Raising a lower bound a few operators at a time: 5 electrons in 4 orbitals of the radical C=[C]N

The radical C₂H₄N (SMILES C=[C]N, with its heavy atoms numbered from the left). Bond lengths in Å: N–H7 1.01. We keep 5 electrons in 4 localized ROHF/6-31G orbitals of the doublet, and freeze the other 18. Filled in the mean field: 1 = σ(N–H7), 2 = p(N). Half filled: 3 = sp(C2). Empty: 4 = σ*(N–H7).

Let a_p and b_p remove an up and a down electron from orbital p, and E_pq = a_p†a_q + b_p†b_q. Then H = Σ h_pq E_pq + ½ Σ (pq|rs) (E_pq E_rs − δ_qr E_ps) is defined by these rounded integrals, with h_pq = h_qp and (pq|rs) = (qp|rs) = (rs|pq). Any others are set to zero. That can drop small repulsion integrals. With that and the rounding, this H is only a model of the active space. Energies are in millihartree.
h11 = −2894, h22 = −2432, h33 = −1596, h44 = −1808, h12 = 79, h13 = −17, h14 = −333, h23 = 105, h24 = 40, h34 = 17
(11|11) = 756, (11|22) = 526, (11|33) = 290, (11|44) = 675, (22|22) = 627, (22|33) = 336, (22|44) = 486, (33|33) = 553, (33|44) = 274, (44|44) = 666
(12|12) = 43, (13|13) = 11, (14|14) = 168, (23|23) = 30, (24|24) = 24, (34|34) = 8
(11|12) = −5, (11|13) = 29, (11|14) = 58, (11|23) = −58, (11|24) = −23, (11|34) = −19, (22|12) = −27, (22|13) = 10, (22|14) = 129, (22|23) = −57, (22|24) = −13, (22|34) = 9, (33|12) = 3, (33|13) = −27, (33|14) = 41, (33|23) = 56, (33|24) = 12, (33|34) = 30, (44|12) = −3, (44|13) = 30, (44|14) = 11, (44|23) = −51, (44|24) = −21, (44|34) = −22
(12|13) = −13, (12|14) = −10, (12|23) = 6, (12|24) = 25, (12|34) = −7, (13|14) = −9, (13|23) = −9, (13|24) = −10, (13|34) = −2, (14|23) = −21, (14|24) = 2, (14|34) = 18, (23|24) = 6, (23|34) = 6, (24|34) = −3

E₀ is the lowest energy of this finite-basis H for N↑ = 3 up and N↓ = 2 down electrons. Write u_p = a_p†a_p and d_p = b_p†b_p for the occupations. ⟨H⟩ is linear in the moments, the expectation values of normal-ordered products, which make up the reduced density matrices (RDMs). As H is real, we can take the state to be real, so that a product and its adjoint have the same moment. Minimizing ⟨H⟩ over all values of the moments that meet a chosen set of necessary conditions is a semidefinite program, and gives a lower bound (the variational 2-RDM method, or bootstrap).

The N-representability conditions that we impose are:
- Sum rules: ⟨(N↑ − 3)X⟩ = ⟨(N↓ − 2)X⟩ = 0, where X is 1, a_p†a_q or b_p†b_q.
- Box bounds: a product of occupations has a moment between 0 and 1, and any other moment is within ±0.5.
- ⟨A†A⟩ ≥ 0 for each single operator A that is a product of one or two creators or annihilators.
- The square O†O has ⟨O†O⟩ ≥ 0 for every real combination O of the operators in a chosen basis, so that their moment matrix ⟨A†B⟩ is positive semidefinite. It has a block for each way of changing N↑ and N↓: a†a (with b†b and 1), a†b, b†a, aa, ba, bb, a†a†, a†b†, b†b†, a, b, a† and b†. Complete blocks give the P (pair), Q (hole pair) and G (particle–hole) conditions.

This H is small enough to diagonalize, so we do that first. To make a trial state, we take the main kets of the exact lowest state, and optimize and round their amplitudes. This trial state, which we don't normalize, gives an upper bound. In its kets, pq creates the singlet pair a_p†b_q† + a_q†b_p†, pp creates a_p†b_p†, and a lone p creates a_p†.
ψ = 500|11 22 3⟩ − 43|22 44 3⟩ − 7|11 44 3⟩ + 6|22 44 1⟩ + 5|12 33 4⟩ + 4|11 34 2⟩ − 4|22 33 4⟩ − 3|14 33 2⟩ + 2|12 44 3⟩ − 2|14 22 3⟩
Its energy is U ≈ −7651.742, and its correlation energy, counted from its first ket, is 15.7. The orbitals hold 1.98, 2.00, 1.00 and 0.02 electrons. By the gap we mean U minus the lower bound, and by a gain or loss a rise or fall of the lower bound. We also solve with complete blocks beforehand, and use that bound and E₀ to judge our progress and decide when to stop.

We start with the operators that act on a single orbital:
Complete blocks: a, b, a†, b†
Block a†a: 1, u1, u2, u3, u4, d1, d2, d3, d4
Block a†b: a1†b1, a2†b2, a3†b3, a4†b4
Block b†a: b1†a1, b2†a2, b3†a3, b4†a4
Block ba: b1a1, b2a2, b3a3, b4a4
Block a†b†: a1†b1†, a2†b2†, a3†b3†, a4†b4†
The bound is then −9547.

At each step we look for single operators or small groups that would rule out the current minimizer, and shortlist them, mainly by cheap estimates that use ψ. We try each candidate by solving again, and keep the one that raises the bound most per operator. Those that we show or work through are picked afterwards: the winner, and a sample that favours large gains and violations. Choices are made before rounding, and ties or very near ties are broken arbitrarily. Gains, losses and computed bounds follow from the rounded gaps, so a very small gain or loss shows as zero. Moments, matrix entries, weights and other diagnostics are each rounded from unrounded values, so they can disagree in the last digits, or show as zero when small. Numbers are computed in floating point unless they are called proved. Proved bounds are rounded outwards, and the windows between them come from the printed numbers, as do percentages. By the minimizer we mean the optimal moments, taken near their analytic centre if they aren't unique.

In tables, O combines the new operators, and perhaps some already in the basis, so that its square has a negative average at the minimizer.

Steps 1 to 8, showing only what we keep:
step | gap | add | O | ⟨O†O⟩ | in ψ | gain
1 | 1895 | b1†b4 | b1†b4 + 0.7 u2 − 0.7 u3 | −1.4 | 0.01 | 204
2 | 1691 | a1†a4 | a1†a4 − d4 | −1.0 | 0.01 | 195
3 | 1496 | b2†b3 | b2†b3 − 0.7 u2 + 0.7 u3 | −1.3 | <0.01 | 185
4 | 1311 | a2†a3 | a2†a3 − 0.7 a1†a4 + 0.7 d3 | −1.4 | <0.01 | 158
5 | 1153 | b1†b3 | b1†b3 − 0.7 a1†a4 − 0.7 a2†a3 | −1.4 | <0.01 | 134
6 | 1019 | a1†a3 | a1†a3 − 0.7 a2†a3 − 0.7 d3 | −1.4 | 0.01 | 132
7 | 887 | b4†b3 | b4†b3 + 0.7 a1†a4 + 0.7 a2†a3 | −1.4 | <0.01 | 122
8 | 765 | a4†a3 | a4†a3 − d1 + d2 + d3 | −2.0 | 1.0 | 112

The dual solution is a certificate: it writes ⟨H⟩ as the bound plus nonnegative terms, such as weighted squares. A term's slack is its value in ψ, so the slacks add up to the gap and show where the bound, or ψ, falls short. In a tight certificate, an operator's square can therefore have a large weight only if the operator nearly annihilates ψ. A certificate's split into squares isn't unique, so squares that we quote in different places can come from different splits.

Step 9. The gap is 653. We try 51 candidates, and show 9.
(a) The minimizer has ⟨u2b1†b2⟩ = 0.5 (0.00 in ψ; coefficient −54 in ⟨H⟩, counting every term with this moment), ⟨d1⟩ = 0.98, ⟨d2⟩ = 0.95, ⟨u2d1⟩ = 0.97, ⟨u2d2⟩ = 0.94 and ⟨b1†b2⟩ = −0.02. For O = a2†b1 + a2†b2,
⟨O†O⟩ = [⟨d1⟩ − ⟨u2d1⟩] + [⟨d2⟩ − ⟨u2d2⟩] + 2[⟨b1†b2⟩ − ⟨u2b1†b2⟩] = 0.01 + 0.01 − 1.04 = −1.02, against less than 0.01 in ψ.
Adding a2†b1 would constrain ⟨u2b1†b2⟩ and ⟨a2†b4†b1a4⟩, whose box-bound terms have slack 22 + 2 = 24. It gains 28.
(b) The minimizer has ⟨a1†a4†a3a2⟩ = −0.5 (0.00 in ψ; coefficient 6 in ⟨H⟩) and ⟨a1†b1†b2a3⟩ = 0.5 (0.00 in ψ; coefficient −26 in ⟨H⟩). For A = a1†a3, B = a2†a4, C = b1†b2 and D = b2†b1,
⟨A†A⟩ = ⟨u3⟩ − ⟨u1u3⟩ = 0.01
⟨A†B⟩ = −⟨a1†a4†a3a2⟩ = 0.5, ⟨B†B⟩ = ⟨u4⟩ − ⟨u2u4⟩ = 0.01
⟨A†C⟩ = ⟨a1†b2†b1a3⟩ = 0.5, ⟨B†C⟩ = ⟨a2†b2†b1a4⟩ = −0.5, ⟨C†C⟩ = ⟨d2⟩ − ⟨d1d2⟩ = 0.02
⟨A†D⟩ = ⟨a1†b1†b2a3⟩ = 0.5, ⟨B†D⟩ = ⟨a2†b1†b2a4⟩ = −0.5, ⟨C†D⟩ = 0, ⟨D†D⟩ = ⟨d1⟩ − ⟨d1d2⟩ = 0.05
So O = A − B − 0.8C − 0.8D has ⟨O†O⟩ = −4.1, against 0.01 in ψ.
Adding a2†a4, b1†b2 and b2†b1 would constrain ⟨d3a2†a4⟩, ⟨a2†b1†b2a4⟩, ⟨a2†b2†b1a4⟩, ⟨u2b1†b2⟩ and 18 more, whose box-bound terms have slack 25 + 25 + 25 + 22 + 127 = 224. They gain 229, and separately they gain 72, 69 and 71.
(c) The minimizer has ⟨a2†b1†b2a3⟩ = −0.5 (0.00 in ψ; coefficient 12 in ⟨H⟩), ⟨u3⟩ = 0.99, ⟨u2u3⟩ = 0.98 and ⟨d1d2⟩ = 0.94. For O = a2†a3 + b2†b1,
⟨O†O⟩ = [⟨u3⟩ − ⟨u2u3⟩] + [⟨d1⟩ − ⟨d1d2⟩] + 2⟨a2†b1†b2a3⟩ = 0.01 + 0.04 − 1.00 = −0.95, against 0.001 in ψ.
Adding b2†b1 would constrain ⟨u2b1†b2⟩, ⟨a1†b1†b2a3⟩, ⟨a1†b1†b2a4⟩, ⟨u3b1†b2⟩ and 4 more, whose box-bound terms have slack 22 + 13 + 10 + 8 + 18 = 71. It gains 71.
Gains from other candidates: a1†a2 → 72; a2†a1 → 72; a2†a4 → 72; a4†a2 → 71; b1†a4 → 24; a1†b2† → 37.
We keep a2†a4, b1†b2 and b2†b1. Since b1†b2 puts an electron into the nearly full σ(N–H7), it nearly annihilates ψ, and its square averages to only 0.0077 there. The new certificate has b1†b2 in the square of d1 + 0.66 b1†b2 + 0.56 a2†a4 + 0.49 d4 + …, with weight 67, and its cross terms with b1†b2 supply all of the coefficient 50 of ⟨a2†b2†b1a4⟩ in ⟨H⟩.

Step 10. The gap is 424. We try 50 candidates, and show 7.
Slack in each block or other part of the certificate, leaving out any that rounds to zero: box bounds 410, a†a 10, ba 1, a†b† 1, b 2.
The off-diagonal moments that lower the minimizer's energy most, relative to ψ, are ⟨d2a1†a2⟩ = 0.5 (0.00 in ψ; coefficient −54 in ⟨H⟩), ⟨a1†b2†b4a2⟩ = −0.5 (0.00 in ψ; coefficient 50 in ⟨H⟩) and ⟨a1†b4†b2a2⟩ = −0.5 (0.00 in ψ; coefficient 50 in ⟨H⟩).
The minimizer has ⟨a1†b4†b1a2⟩ = 0.5 (0.00 in ψ; coefficient −20 in ⟨H⟩), ⟨d1⟩ = 0.98, ⟨d4⟩ = 0.01, ⟨u1d1⟩ = 0.98 and ⟨u2d4⟩ = 0.01. For O = a1†b1 + a2†b4,
⟨O†O⟩ = [⟨d1⟩ − ⟨u1d1⟩] + [⟨d4⟩ − ⟨u2d4⟩] − 2⟨a1†b4†b1a2⟩ = 0.00 + 0.00 − 1.00 = −1.00, against less than 0.01 in ψ.
Adding a2†b4 would constrain ⟨a1†b4†b1a2⟩, whose box-bound term has slack 10. It gains 14.
Other candidates:
add | O | ⟨O†O⟩ | in ψ | gain
a1†a2 | a1†a2 − 0.7 b1†b3 − 0.7 b1†b4 | −1.4 | 0.01 | 68
a1†a2, a2†a1, b2†b4 | a1†a2 + a2†a1 + b2†b4 + d3 | −4.0 | 0.01 | 220
b4†b2 | u1 − u3 + u4 − b4†b2 | −2.0 | 1.0 | 71
a1†b4 | a1†b4 − a2†b2 | −1.0 | 0.01 | 25
a2†b3† | a1†b1† − a2†b3† | −1.0 | 0.01 | 13
a3†b4† | a2†b2† + a3†b4† | −1.0 | <0.01 | 16
We keep a1†a2, a2†a1 and b2†b4. Since a1†a2 puts an electron into the nearly full σ(N–H7), it nearly annihilates ψ, and its square averages to only 0.0077 there. The new certificate has a1†a2 in the square of b2†b4 − 0.65 d4 + 0.64 u4 + 0.52 a1†a2 + …, with weight 48, and its cross terms with a1†a2 supply all of the coefficient 50 of ⟨a1†b4†b2a2⟩ in ⟨H⟩.

Step 11. The gap is 203.6. We try 51 candidates, and show 9.
Off the diagonal, the energy is lowered most by ⟨a2†b1†b4a3⟩ = 0.5 (0.00 in ψ; coefficient −42 in ⟨H⟩), ⟨a1†b2†b3a4⟩ = 0.5 (0.02 in ψ; coefficient −42 in ⟨H⟩), ⟨a3†b4†b1a4⟩ = −0.5 (0.00 in ψ; coefficient 36 in ⟨H⟩) and ⟨a1†b4†b3a4⟩ = −0.5 (0.00 in ψ; coefficient 36 in ⟨H⟩).
The minimizer has ⟨d3a3†a4⟩ = −0.13 (0.00 in ψ; coefficient 60 in ⟨H⟩), ⟨d3⟩ = 0.02, ⟨u3d3⟩ = 0.02 and ⟨u4d3⟩ = 0.01. For O = a3†b3 − 0.9 a4†b3,
⟨O†O⟩ = [⟨d3⟩ − ⟨u3d3⟩] + 0.81[⟨d3⟩ − ⟨u4d3⟩] + 1.8⟨d3a3†a4⟩ = 0.00 + 0.01 − 0.23 = −0.22, against less than 0.001 in ψ.
Adding a4†b3 gains 4.1.
Other candidates:
add | O | ⟨O†O⟩ | in ψ | gain
a3†a1 | a2†a4 + a3†a1 | −1.0 | <0.01 | 41.2
a3†a2 | a3†a2 + b2†b4 | −1.0 | <0.01 | 53.1
a4†a1 | a2†a3 − b2†b4 − 0.7 a4†a1 | −0.91 | 0.48 | 57.8
a3†b1 | a3†b1 − a4†b4 | −1.0 | <0.01 | 18.0
b1†a3 | b1†a3 − b4†a4 | −1.0 | 0.01 | 17.7
b4a2 | b4a2 + b3a3 | −1.0 | 0.01 | 5.8
a1†b2† | a1†b2† − a3†b3† | −1.0 | <0.01 | 11.0
a3†b4† | a2†b2† + a3†b4† | −1.0 | <0.01 | 15.5
We keep a4†a1, which moves an electron from σ(N–H7) to σ*(N–H7). To see why b1†b4 and a4†a1 go together, note that b1†b4|22 44 3⟩ = a4†a1|11 22 3⟩. These kets have amplitudes −43 and 500 in ψ, so they cancel in b1†b4 + 0.086 a4†a1. Its square averages to 0.00021 in ψ, against 0.0075 for b1†b4 alone. The new certificate has a4†a1 in the square of b1†b4 + 0.32 d2 + 0.24 b4†b3 + 0.16 a4†a1 − 0.59 + …, with weight 463, and its cross terms with a4†a1 supply all of the coefficient 36 of ⟨a1†b4†b3a4⟩ in ⟨H⟩.

Step 12. The gap is 145.8. We try 51 candidates, and show 8.
Terms with most slack, taking at most one from each block: 42(0.5 − ⟨a2†b1†b4a3⟩) has 21; 36(0.5 + ⟨a3†b4†b1a4⟩) has 18; 22(0.5 + ⟨b1†b2†b4b3⟩) has 11.
Off the diagonal, the energy is lowered most by ⟨a2†b1†b4a3⟩ = 0.5 (0.00 in ψ; coefficient −42 in ⟨H⟩), ⟨a3†b4†b1a4⟩ = −0.5 (0.00 in ψ; coefficient 36 in ⟨H⟩), ⟨b1†b2†b4b3⟩ = −0.5 (−0.01 in ψ; coefficient 22 in ⟨H⟩) and ⟨a1†b2†b4a3⟩ = 0.5 (0.00 in ψ; coefficient −20 in ⟨H⟩).
The minimizer has ⟨a2†b2†b4a3⟩ = −0.5 (0.00 in ψ; coefficient 12 in ⟨H⟩), ⟨u2⟩ = 1.00, ⟨u3⟩ = 1.00, ⟨d2⟩ = 0.96, ⟨d4⟩ = 0.01, ⟨u2d2⟩ = 0.96 and ⟨u3d4⟩ = 0.01. For O = a2†b2† + a3†b4†,
⟨O†O⟩ = [1 − ⟨u2⟩ − ⟨d2⟩ + ⟨u2d2⟩] + [1 − ⟨u3⟩ − ⟨d4⟩ + ⟨u3d4⟩] + 2⟨a2†b2†b4a3⟩ = 0.00 + 0.00 − 1.00 = −1.00, against less than 0.01 in ψ.
Adding a3†b4† would constrain ⟨a1†b1†b4a3⟩ and ⟨a2†b2†b4a3⟩, whose box-bound terms have slack 9 + 6 = 15. It gains 15.2.
Other candidates:
add | O | ⟨O†O⟩ | in ψ | gain
a3†a2 | a3†a2 + b2†b4 | −1.0 | <0.01 | 42.3
a3†a4 | a3†a4 − b2†b4 | −1.0 | <0.01 | 37.0
b3†b2 | a2†a4 − b1†b4 + 0.7 b3†b2 | −0.92 | 0.49 | 27.3
b4†b1 | a2†a3 − a2†a4 − 0.7 b4†b1 | −0.92 | 0.48 | 44.9
a3†b2 | a3†b2 + a4†b4 | −1.0 | <0.01 | 3.4
b1†a3 | b1†a3 − b4†a4 | −1.0 | 0.01 | 17.7
b4a3 | b4a3 + 0.4 b2a2 | −0.24 | 0.17 | 13.6
We keep b4†b1, which moves an electron from σ(N–H7) to σ*(N–H7). Note that a1†a4|22 44 3⟩ = b4†b1|11 22 3⟩. These kets have amplitudes −43 and 500 in ψ, so they cancel in a1†a4 + 0.086 b4†b1. Its square averages to 0.00035 in ψ, against 0.0077 for a1†a4 alone.

Step 13. The gap is 100.9. We try 50 candidates, and show 8.
Terms with most slack: the square of d4 + 0.92 d1 − 0.7 a1†a4 − 0.87 + … with weight 270 has 11; 22(0.5 + ⟨a3†b4†b1a4⟩) has 11.
(a) The minimizer has ⟨a3†b4†b2a4⟩ = 0.5 (0.00 in ψ; coefficient −6 in ⟨H⟩), ⟨u4⟩ = 0.01, ⟨d4⟩ = 0.01, ⟨u3u4⟩ = 0.01 and ⟨d2d4⟩ = 0.00. For O = a3†a4 − b2†b4,
⟨O†O⟩ = [⟨u4⟩ − ⟨u3u4⟩] + [⟨d4⟩ − ⟨d2d4⟩] − 2⟨a3†b4†b2a4⟩ = 0.00 + 0.01 − 1.00 = −0.99, against less than 0.01 in ψ.
Adding a3†a4 would constrain ⟨a3†b4†b1a4⟩, ⟨a3†b3†b2a4⟩, ⟨a3†b4†b2a4⟩ and ⟨a3†b3†b1a4⟩, whose box-bound terms have slack 11 + 6 + 3 + 2 = 22. It gains 35.3.
(b) The minimizer has ⟨a3†b4†b1a4⟩ = −0.5 (0.00 in ψ; coefficient 36 in ⟨H⟩), ⟨u3⟩ = 1.00, ⟨u3d1⟩ = 0.99 and ⟨u4d4⟩ = 0.01. For O = b1†a3 − b4†a4,
⟨O†O⟩ = [⟨u3⟩ − ⟨u3d1⟩] + [⟨u4⟩ − ⟨u4d4⟩] + 2⟨a3†b4†b1a4⟩ = 0.01 + 0.00 − 1.00 = −0.99, against 0.01 in ψ.
Adding b1†a3 would constrain ⟨a3†b4†b1a4⟩, whose box-bound term has slack 11. It gains 14.8.
(c) The minimizer has ⟨a2†b2†b3a4⟩ = −0.5 (0.00 in ψ; coefficient 12 in ⟨H⟩), ⟨u2⟩ = 1.00, ⟨d2⟩ = 0.96, ⟨d3⟩ = 0.04, ⟨u2d2⟩ = 0.96 and ⟨u4d3⟩ = 0.00. For O = a2†b2† + 0.4 a4†b3†,
⟨O†O⟩ = [1 − ⟨u2⟩ − ⟨d2⟩ + ⟨u2d2⟩] + 0.16[1 − ⟨u4⟩ − ⟨d3⟩ + ⟨u4d3⟩] + 0.8⟨a2†b2†b3a4⟩ = 0.00 + 0.15 − 0.40 = −0.25, against 0.16 in ψ.
Adding a4†b3† would constrain ⟨a2†b2†b3a4⟩, whose box-bound term has slack 6. It gains 8.9.
Gains from other candidates: a4†a2 → 18.2; b3†b4 → 13.9; a3†b1 → 15.1; b1a2 → 5.0; a2†b1† → 9.0.
We keep a3†a4, which moves an electron from σ*(N–H7) to sp(C2).

Step 14. The gap is 65.6. We try 50 candidates, and show 9.
Terms with most slack: 20(0.5 − ⟨a1†b2†b4a3⟩) has 10; 20(0.5 − ⟨a2†b1†b3a4⟩) has 10.
Off the diagonal, the energy is lowered most by ⟨a1†b2†b4a3⟩ = 0.5 (0.00 in ψ; coefficient −20 in ⟨H⟩), ⟨a2†b1†b3a4⟩ = 0.5 (0.01 in ψ; coefficient −20 in ⟨H⟩), ⟨a1†b2†b3a3⟩ = 0.5 (0.00 in ψ; coefficient −18 in ⟨H⟩) and ⟨a2†b1†b3a3⟩ = 0.5 (0.00 in ψ; coefficient −18 in ⟨H⟩).
The minimizer has ⟨a2†b4†b3a3⟩ = −0.5 (0.00 in ψ; coefficient 12 in ⟨H⟩), ⟨u2d4⟩ = 0.01 and ⟨u3d3⟩ = 0.01. For O = b4a2 + b3a3,
⟨O†O⟩ = ⟨u2d4⟩ + ⟨u3d3⟩ + 2⟨a2†b4†b3a3⟩ = 0.01 + 0.01 − 1.00 = −0.98, against 0.01 in ψ.
Adding b4a2 would constrain ⟨a2†b4†b3a3⟩, whose box-bound term has slack 6. It gains 5.9.
Other candidates:
add | O | ⟨O†O⟩ | in ψ | gain
a3†a1 | a3†a1 − b2†b4 | −1.0 | <0.01 | 21.4
a3†a2 | a3†a2 + b2†b4 | −1.0 | <0.01 | 21.7
a4†a2 | b1†b3 + b4†b3 − 0.7 a4†a2 | −0.90 | 0.47 | 18.0
b3†b1 | a2†a3 − 0.4 b3†b1 | −0.24 | 0.16 | 18.7
b3†b4 | a2†a3 + b3†b4 | −1.0 | 0.01 | 12.2
a2†b3 | a2†b3 + a4†b4 | −1.0 | <0.01 | 3.2
b2a1 | b3a3 − 0.4 b2a1 | −0.23 | 0.16 | 6.6
a3†b4† | a2†b2† + a3†b4† | −1.0 | <0.01 | 6.3
We keep a3†a2, which moves an electron from p(N) to sp(C2).

Step 15. The gap is 43.9. We try 50 candidates, and show 9.
Slack by part: box bounds 39.8, a†a 3.9, ba 0.1, a†b† 0.1.
Terms with most slack: 20(0.5 − ⟨a1†b2†b4a3⟩) has 10; 20(0.5 − ⟨a2†b1†b3a4⟩) has 10.
Off the diagonal, the energy is lowered most by ⟨a1†b2†b4a3⟩ = 0.5 (0.00 in ψ; coefficient −20 in ⟨H⟩), ⟨a2†b1†b3a4⟩ = 0.5 (0.01 in ψ; coefficient −20 in ⟨H⟩) and ⟨a1†b2†b3a3⟩ = 0.5 (0.00 in ψ; coefficient −18 in ⟨H⟩).
The minimizer has ⟨a1†b2†b3a3⟩ = 0.5 (0.00 in ψ; coefficient −18 in ⟨H⟩), ⟨u1d2⟩ = 0.98 and ⟨u3d3⟩ = 0.01. For O = b3a3 − 0.4 b2a1,
⟨O†O⟩ = ⟨u3d3⟩ + 0.16⟨u1d2⟩ − 0.8⟨a1†b2†b3a3⟩ = 0.01 + 0.16 − 0.40 = −0.23, against 0.16 in ψ.
Adding b2a1 would constrain ⟨a1†b2†b3a3⟩, whose box-bound term has slack 9.0. It gains 6.7.
Other candidates:
add | O | ⟨O†O⟩ | in ψ | gain
a3†a1 | a3†a1 − b2†b4 | −1.0 | <0.01 | 21.4
a4†a2 | b1†b3 − b2†b3 − 0.7 a4†a2 | −0.90 | 0.47 | 18.1
b3†b4 | a2†a4 − b3†b4 | −1.0 | 0.01 | 6.0
b4†b2 | a1†a3 − 0.4 b4†b2 | −0.24 | 0.17 | 9.4
a1†b3, a1†b4, a3†b2 | a3†b2 + 0.7 a1†b3 + 0.7 a1†b4 | −1.4 | <0.01 | 19.6
b4a1 | b4a1 − b3a3 | −1.0 | <0.01 | 2.0
a1†b2† | a1†b2† − a3†b3† | −1.0 | <0.01 | 9.1
a1†b4† | a1†b4† − a3†b3† | −1.0 | <0.01 | 2.1
We keep a3†a1, which moves an electron from σ(N–H7) to sp(C2). The new certificate has a3†a1 in the square of b1†b3 + 0.72 a3†a1 + 0.68 u4 − 1.55 + …, with weight 87.

Step 16. The gap is 22.51. We try 47 candidates, and show 10.
Terms with most slack: 20(0.5 − ⟨a2†b1†b3a4⟩) has 10; 12(0.5 + ⟨a2†b2†b3a4⟩) has 6.
(a) The minimizer has ⟨a1†b4†b3a4⟩ = −0.016 (0.000 in ψ; coefficient 36 in ⟨H⟩), ⟨u1d3⟩ = 0.014 (0.000 in ψ), ⟨d3⟩ = 0.015, ⟨d4⟩ = 0.008 and ⟨u4d4⟩ = 0.008. For O = a1†b3 − a4†b4,
⟨O†O⟩ = [⟨d3⟩ − ⟨u1d3⟩] + [⟨d4⟩ − ⟨u4d4⟩] + 2⟨a1†b4†b3a4⟩ = 0.001 + 0.000 − 0.032 = −0.031, against 0.0001 in ψ.
Adding a1†b3 gains 0.27.
(b) The minimizer has ⟨a2†b4†b3a4⟩ = 0.5 (0.00 in ψ; coefficient −6 in ⟨H⟩) and ⟨u2d3⟩ = 0.01. For O = a2†b3 + a4†b4,
⟨O†O⟩ = [⟨d3⟩ − ⟨u2d3⟩] + [⟨d4⟩ − ⟨u4d4⟩] − 2⟨a2†b4†b3a4⟩ = 0.01 + 0.00 − 1.00 = −0.99, against less than 0.01 in ψ.
Adding a2†b3 would constrain ⟨a2†b4†b3a4⟩, whose box-bound term has slack 3.0. It gains 3.07.
(c) The minimizer has ⟨a2†b2†b3a4⟩ = −0.5 (0.00 in ψ; coefficient 12 in ⟨H⟩), ⟨a2†b1†b3a4⟩ = 0.5 (0.01 in ψ; coefficient −20 in ⟨H⟩), ⟨u2⟩ = 1.00, ⟨u2u4⟩ = 0.01, ⟨d1d3⟩ = 0.01, ⟨d2d3⟩ = 0.00 and ⟨d3b1†b2⟩ = 0.00. For O = b1†b3 − b2†b3 − 0.7 a4†a2,
⟨O†O⟩ = [⟨d3⟩ − ⟨d1d3⟩] + [⟨d3⟩ − ⟨d2d3⟩] + 0.49[⟨u2⟩ − ⟨u2u4⟩] + 2⟨d3b1†b2⟩ − 1.4⟨a2†b1†b3a4⟩ + 1.4⟨a2†b2†b3a4⟩ = 0.01 + 0.02 + 0.49 + 0.00 − 0.70 − 0.70 = −0.88, against 0.47 in ψ.
Adding a4†a2 would constrain ⟨a2†b1†b3a4⟩, ⟨a2†b2†b3a4⟩ and ⟨a2†b4†b3a4⟩, whose box-bound terms have slack 9.8 + 6.0 + 3.0 = 18.8. It gains 18.13.
Gains from other candidates: b3†b1 → 10.42; b3†b2 → 7.98; b3†b4 → 3.98; b3†a2 → 2.68; b1a2, b4a2 and b3a4 → 17.36; b3a4 → 5.38; a2†b1† and a4†b3† → 15.88.
We keep a4†a2, which moves an electron from p(N) to σ*(N–H7).

Step 17. The gap is 4.38. We try 45 candidates, and show 9.
(a) The minimizer has ⟨d2⟩ = 0.9843 (0.999 in ψ), ⟨u2d2⟩ = 0.9840, ⟨u3d2⟩ = 0.9841 and ⟨d2a2†a3⟩ = 0.0024. For O = a2†b2 + a3†b2,
⟨O†O⟩ = [⟨d2⟩ − ⟨u2d2⟩] + [⟨d2⟩ − ⟨u3d2⟩] − 2⟨d2a2†a3⟩ = 0.0003 + 0.0002 − 0.0048 = −0.0043, against 0.00035 in ψ.
Adding a3†b2 gains 0.26.
(b) The minimizer has ⟨a1†b2†b3a4⟩ = 0.08 (0.02 in ψ; coefficient −42 in ⟨H⟩). For A = b2†a4 and B = b3†a1,
⟨A†A⟩ = ⟨u4⟩ − ⟨u4d2⟩ = 0.0031
⟨A†B⟩ = −⟨a1†b2†b3a4⟩ = −0.084, ⟨B†B⟩ = ⟨u1⟩ − ⟨u1d3⟩ = 0.98
So O = A + 0.1B has ⟨O†O⟩ = −0.0039, against 0.0073 in ψ.
Adding b2†a4 and b3†a1 gains 0.26, though neither helps alone.
Gains from other candidates: b3†b2 → 2.53; b3†b4 → 1.29; a2†b3 → 0.27; a4†b2 → 0.03; a1†b2†, a2†b1† and a4†b3† → 1.83; a1†b2†, a3†b2† and a4†b3† → 1.43; a2†b1† → 0.08.
We keep b3†b2, which moves an electron from p(N) to sp(C2).

Step 18. The gap is 1.853. We try 40 candidates, and show 9.
(a) The minimizer has ⟨a2†b4†b3a4⟩ = 0.010 (0.000 in ψ; coefficient −6 in ⟨H⟩), ⟨u4⟩ = 0.010, ⟨d4⟩ = 0.008, ⟨u2u4⟩ = 0.010 and ⟨d3d4⟩ = 0.003. For O = a2†a4 − 0.8 b3†b4,
⟨O†O⟩ = [⟨u4⟩ − ⟨u2u4⟩] + 0.64[⟨d4⟩ − ⟨d3d4⟩] − 1.6⟨a2†b4†b3a4⟩ = 0.0000 + 0.0032 − 0.0160 = −0.0128, against 0.0054 in ψ.
Adding b3†b4 gains 0.568.
(b) The minimizer has ⟨a2†b1†b3a4⟩ = 0.041 (0.010 in ψ; coefficient −20 in ⟨H⟩) and ⟨a1†b1†b3a4⟩ = 0.035 (0.008 in ψ; coefficient −18 in ⟨H⟩). For A = a2†a4, B = a1†a4, C = b3†b1 and D = b4†b1,
⟨A†A⟩ = ⟨u4⟩ − ⟨u2u4⟩ = 0.0007
⟨A†B⟩ = −⟨u4a1†a2⟩ = 0.0003, ⟨B†B⟩ = ⟨u4⟩ − ⟨u1u4⟩ = 0.0082
⟨A†C⟩ = ⟨a2†b1†b3a4⟩ = 0.041, ⟨B†C⟩ = ⟨a1†b1†b3a4⟩ = 0.035, ⟨C†C⟩ = ⟨d1⟩ − ⟨d1d3⟩ = 0.99
⟨A†D⟩ = ⟨a2†b1†b4a4⟩ = −0.009, ⟨B†D⟩ = ⟨a1†b1†b4a4⟩ = −0.087, ⟨C†D⟩ = −⟨d1b3†b4⟩ = 0.00, ⟨D†D⟩ = ⟨d1⟩ − ⟨d1d4⟩ = 0.99
So O = A + 0.9B − 0.1C + 0.1D has ⟨O†O⟩ = −0.0043, against 0.0077 in ψ.
Adding b3†b1 gains 0.708.
(c) The minimizer has ⟨b2†b3⟩ = 0.017 (0.000 in ψ; coefficient 210 in ⟨H⟩). For A = a3†b2 and B = a3†b3,
⟨A†A⟩ = ⟨d2⟩ − ⟨u3d2⟩ = 0.0003
⟨A†B⟩ = ⟨b2†b3⟩ − ⟨u3b2†b3⟩ = 0.0017, ⟨B†B⟩ = ⟨d3⟩ − ⟨u3d3⟩ = 0.0014
So O = A − 0.7B has ⟨O†O⟩ = −0.0014, against 0.00017 in ψ.
Adding a3†b2 gains 0.146.
Gains from other candidates: a2†b3 → 0.098; a1†b3† → 0.066; a3†b1† → 0.023; a4†b1† → 0.022; a4†b3† → 0.203; b1†b3† and b1†b4† → 0.182.
We keep b3†b1, which moves an electron from σ(N–H7) to sp(C2).

Step 19. The gap is 1.145. We try 42 candidates, and show 10.
Slack by part: single operators 0.01, a†a 1.02, a†b 0.02, ba 0.06, a†b† 0.04.
Terms with most slack: the square of a2†a4 − 0.58 b2†b4 + 0.54 d4 − 0.81 + … with weight 173 has 0.30.
add | O | ⟨O†O⟩ | in ψ | gain
b3†b4 | a2†a4 − 0.9 b3†b4 | −0.033 | 0.0067 | 0.264
b4†b2 | a2†a4 − 0.8 a3†a4 + 0.04 b4†b2 | −0.0012 | 0.00084 | 0.337
a2†b3 | a2†b3 + a4†b4 | −0.042 | 0.0003 | 0.111
a4†b2 | a3†b3 − 0.9 a1†b1 − 0.03 a4†b2 | −0.00052 | 0.00071 | 0.006
b4a1, b3a4 | b4a1 + 0.8 b3a4 | −0.0048 | 0.00052 | 0.047
b1a3 | b4a4 + 0.09 b1a1 + 0.02 b2a2 + 0.02 b1a3 | −0.00033 | 0.00016 | 0.077
a1†b3† | a3†b3† − 0.2 a1†b3† | −0.00026 | 0.000028 | 0.031
a3†b2† | a1†b1† − 0.9 a3†b2† + 0.1 a4†b4† | −0.0034 | 0.00042 | 0.206
a4†b3† | a2†b2† − 0.3 a1†b1† + 0.02 a4†b3† | −0.00031 | 0.00045 | 0.038
b1†b4†, b2†b3† | b1†b4† − 0.9 b2†b3† | −0.0014 | 0.00008 | 0.057
We keep b4†b2, which moves an electron from p(N) to σ*(N–H7). Note that a2†a4|11 44 3⟩ = b4†b2|11 22 3⟩. These kets have amplitudes −7 and 500 in ψ, so they cancel in a2†a4 + 0.014 b4†b2. Its square averages to 0.00012 in ψ, against 0.00031 for a2†a4 alone.

Step 20. The gap is 0.808. We try 38 candidates, and show 9.
Terms with most slack: the square of d4 + 0.96 d1 + 0.5 u1 − 1.97 + … with weight 366 has 0.19.
(a) The minimizer has ⟨a2†b4†b3a4⟩ = 0.023 (0.000 in ψ; coefficient −6 in ⟨H⟩), ⟨d3⟩ = 0.003, ⟨d4⟩ = 0.008, ⟨u2d3⟩ = 0.002 and ⟨u4d4⟩ = 0.008. For O = a2†b3 + a4†b4,
⟨O†O⟩ = [⟨d3⟩ − ⟨u2d3⟩] + [⟨d4⟩ − ⟨u4d4⟩] − 2⟨a2†b4†b3a4⟩ = 0.001 + 0.000 − 0.046 = −0.045, against 0.0003 in ψ.
Adding a2†b3 gains 0.108.
(b) The minimizer has ⟨u4⟩ = 0.010, ⟨u2u4⟩ = 0.009 and ⟨d3d4⟩ = 0.001. For O = a2†a4 − 0.9 b3†b4,
⟨O†O⟩ = [⟨u4⟩ − ⟨u2u4⟩] + 0.81[⟨d4⟩ − ⟨d3d4⟩] − 1.8⟨a2†b4†b3a4⟩ = 0.001 + 0.006 − 0.041 = −0.034, against 0.0067 in ψ.
Adding b3†b4 gains 0.235.
Gains from other candidates: b4a1 and b3a4 → 0.040; b4a2 and b3a4 → 0.084; b4b1 and b3b2 → 0.036; a1†b4† → 0.063; a3†b1† → 0.012; a3†b2† → 0.103; b1†b4† and b2†b3† → 0.036.
We keep b3†b4, which moves an electron from σ*(N–H7) to sp(C2).

Step 21. The gap is 0.573. We try 35 candidates, and show 7.
Terms with most slack: the square of d4 + 0.97 d1 + 0.52 u1 − 2.19 + … with weight 626 has 0.16.
add | O | ⟨O†O⟩ | in ψ | gain
a3†b2 | a3†b2 + 0.7 a1†b1 − 0.7 a3†b3 | −0.0013 | 0.00025 | 0.056
a4†b2 | a3†b3 − 0.9 a1†b1 − 0.02 a4†b2 | −0.00031 | 0.00037 | 0.001
b1a3 | b4a4 + 0.09 b1a1 + 0.02 b2a2 + 0.02 b1a3 | −0.00022 | 0.00016 | 0.046
b4b1, b3b2 | b3b2 − 0.9 b4b1 | −0.00085 | 0.000077 | 0.033
a1†b4† | a1†b4† + a2†b2† | −0.0014 | 0.00042 | 0.026
a2†b3† | a2†b2† − 0.7 a2†b3† + 0.02 a4†b4† | −0.00055 | 0.00014 | 0.029
a3†b2† | a1†b1† − 0.8 a3†b2† + 0.1 a4†b4† | −0.0016 | 0.00040 | 0.052
We keep a3†b2, which moves an electron from p(N) to sp(C2) and flips its spin.

Step 22. The gap is 0.517. We try 34 candidates, and show 7.
add | O | ⟨O†O⟩ | in ψ | gain
a2†b4, a3†b4, a4†b2 | a2†b4 − 0.5 a3†b4 − 0.02 a4†b2 | −0.00077 | 0.000040 | 0.041
b1a3 | b4a4 + 0.09 b1a1 + 0.02 b2a2 + 0.02 b1a3 | −0.00021 | 0.00016 | 0.042
a1†b2† | a1†b2† + 0.9 a1†b1† + 0.09 a4†b4† | −0.00038 | 0.00061 | 0.002
a1†b4† | a2†b2† + 0.9 a1†b4† | −0.00055 | 0.00036 | 0.010
a3†b2† | a1†b1† − 0.8 a3†b2† + 0.1 a4†b4† | −0.0013 | 0.00040 | 0.016
a4†b3† | a2†b2† − 0.2 a1†b1† + 0.01 a4†b3† | −0.00010 | 0.000080 | 0.005
b1†b4†, b2†b3† | b1†b4† − b2†b3† | −0.00065 | 0.00010 | 0.022
We keep b1a3, which takes a pair from σ(N–H7) and sp(C2).

Step 23. The gap is 0.475. We try 33 candidates, and show 9.
(a) The minimizer has ⟨a1†b4†b2a2⟩ = −0.0012 (−0.0001 in ψ; coefficient 50 in ⟨H⟩). For A = a1†b4† and B = a2†b2†,
⟨A†A⟩ = 1 − ⟨u1⟩ − ⟨d4⟩ + ⟨u1d4⟩ = 0.0003
⟨A†B⟩ = ⟨a1†b4†b2a2⟩ = −0.0012, ⟨B†B⟩ = 1 − ⟨u2⟩ − ⟨d2⟩ + ⟨u2d2⟩ = 0.0003
So O = A + B has ⟨O†O⟩ = −0.0018, against 0.00042 in ψ.
Adding a1†b4† gains 0.028.
(b) The minimizer has ⟨a1†b1†b2a3⟩ = 0.0006 (−0.0001 in ψ; coefficient −26 in ⟨H⟩) and ⟨a3†b2†b4a4⟩ = 0.007 (0.000 in ψ; coefficient −6 in ⟨H⟩). For A = a1†b1†, B = a3†b2† and C = a4†b4†,
⟨A†A⟩ = 1 − ⟨u1⟩ − ⟨d1⟩ + ⟨u1d1⟩ = 0.0075
⟨A†B⟩ = ⟨a1†b1†b2a3⟩ = 0.0006, ⟨B†B⟩ = 1 − ⟨u3⟩ − ⟨d2⟩ + ⟨u3d2⟩ = 0.0005
⟨A†C⟩ = ⟨a1†b1†b4a4⟩ = −0.086, ⟨B†C⟩ = ⟨a3†b2†b4a4⟩ = 0.007, ⟨C†C⟩ = 1 − ⟨u4⟩ − ⟨d4⟩ + ⟨u4d4⟩ = 0.99
So O = A − 0.8B + 0.1C has ⟨O†O⟩ = −0.0016, against 0.00040 in ψ.
Adding a3†b2† gains 0.018.
(c) For A = a2†b2†, B = a1†b1† and C = a4†b3†,
⟨A†A⟩ = 1 − ⟨u2⟩ − ⟨d2⟩ + ⟨u2d2⟩ = 0.00028
⟨A†B⟩ = ⟨a1†b1†b2a2⟩ = 0.00146, ⟨B†B⟩ = 1 − ⟨u1⟩ − ⟨d1⟩ + ⟨u1d1⟩ = 0.0075
⟨A†C⟩ = ⟨a2†b2†b3a4⟩ = −0.0078, ⟨B†C⟩ = ⟨a1†b1†b3a4⟩ = 0.008, ⟨C†C⟩ = 1 − ⟨u4⟩ − ⟨d3⟩ + ⟨u4d3⟩ = 0.99
So O = A − 0.2B + 0.01C has ⟨O†O⟩ = −0.000093, against 0.000080 in ψ.
Adding a4†b3† gains 0.008.
Gains from other candidates: a1†b2 → 0.018; a3†b1 → 0.002; b2a1 and b1a2 → 0.015; b2a3 → 0.007; b4b1 and b3b2 → 0.015; a3†b4† → 0.001.
We keep a1†b4†, which puts a pair into σ(N–H7) and σ*(N–H7).

Step 24. The gap is 0.447. We try 35 candidates, and show 9.
Slack by part: single operators 0.009, a†a 0.368, a†b 0.037, ba 0.021, a†b† 0.012.
add | O | ⟨O†O⟩ | in ψ | gain
a1†b2 | a3†b2 + 0.5 a2†b2 − 0.2 a1†b2 | −0.00017 | 0.000022 | 0.014
a2†b4, a3†b4, a4†b2 | a2†b4 − 0.5 a3†b4 − 0.02 a4†b2 | −0.00063 | 0.000040 | 0.045
a2†b4, a4†b2 | a2†b4 + 0.6 a3†b3 − 0.03 a4†b2 | −0.00076 | 0.00014 | 0.033
a4†b2 | a4†b4 − 0.6 a3†b3 + 0.02 a4†b2 | −0.00010 | 0.00010 | 0.012
a4†b3 | a4†b4 + 0.8 a4†b3 | −0.00024 | 0.00014 | 0.007
b4b1, b3b2 | b3b2 − 0.8 b4b1 | −0.00033 | 0.000065 | 0.013
a3†b1† | a1†b1† + 0.6 a3†b1† + 0.1 a4†b4† | −0.00015 | 0.00011 | 0.002
a3†b2† | a1†b1† − 0.8 a3†b2† + 0.1 a4†b4† | −0.0015 | 0.00040 | 0.023
a4†b1† | a4†b1† + 0.6 a2†b2† | −0.00024 | 0.000055 | 0.021
We keep a3†b2†, which puts a pair into p(N) and sp(C2).

With 28 operators added, the bound is −7652.166 and the gap is 0.424. We stop here to keep the program small.

Gains from completing one block: a†b → 0.255; b†a → 0.021; aa → 0.000; ba → 0.037; bb → 0.026; a†a† → 0.032; a†b† → 0.273; b†b† → 0.026.
Completing every block, which gives all of P, Q and G, would leave a gap of 0.081. Adding the T1 and T2 conditions as well, ⟨O†O + OO†⟩ ≥ 0 for every cubic O, would leave 0.077.

To see which of the first 18 choices still matter, we take each out of the final basis in turn:
operators | gain when added | loss if removed now
b1†b4 | 204 | 28.99
a1†a4 | 195 | 47.0
b2†b3 | 185 | 32.4
a2†a3 | 158 | 0.759
b1†b3 | 134 | 20.22
a1†a3 | 132 | 0.338
b4†b3 | 122 | 0.701
a4†a3 | 112 | 0.136
a2†a4, b1†b2, b2†b1 | 229 | 147.1
a1†a2, a2†a1, b2†b4 | 220 | 132.1
a4†a1 | 57.8 | 0.959
b4†b1 | 44.9 | 1.889
a3†a4 | 35.3 | 25.82
a3†a2 | 21.7 | 0.765
a3†a1 | 21.4 | 2.284
a4†a2 | 18.13 | 0.112
b3†b2 | 2.53 | 1.482
b3†b1 | 0.708 | 0.348

The sum-of-squares certificate for the conditions that we chose, rounded to rational numbers and verified in exact arithmetic, proves E₀ ≥ −7652.166. These are some of its main squares:
weight | operator | slack
887 | a1†a4 + 0.27 b1†b4 + 0.1 d2 − 0.22 + … | 0.026
533 | d4 + 0.92 d1 + 0.63 u1 − 2.37 + … | 0.140
479 | b1†b4 − 0.21 u4 + 0.15 b4†b3 + 0.19 + … | 0.017
373 | b4a4 + 0.09 b1a1 − 0.05 b3a3 + … | 0.022
201 | a2†b2† + 0.31 a1†b1† − 0.14 a3†b2† + 0.11 a1†b4† + … | 0.008
85 | a1†b1† − 0.1 a3†b3† + 0.09 a4†b4† + 0.06 a1†b4† + … | 0.006
Note that b4a4|22 44 3⟩ = b1a1|11 22 3⟩. These kets have amplitudes −43 and 500 in ψ, so they cancel in b4a4 + 0.086 b1a1. Its square averages to 0.00037 in ψ, against 0.0077 for b4a4 alone.

With the trial state, we have proved −7652.166 ≤ E₀ ≤ −7651.741, a window of 0.425, or 2.7% of ψ's correlation energy. Our earlier diagonalization gave E₀ ≈ −7651.819, so the lower bound is off by 0.347 and the upper by 0.078.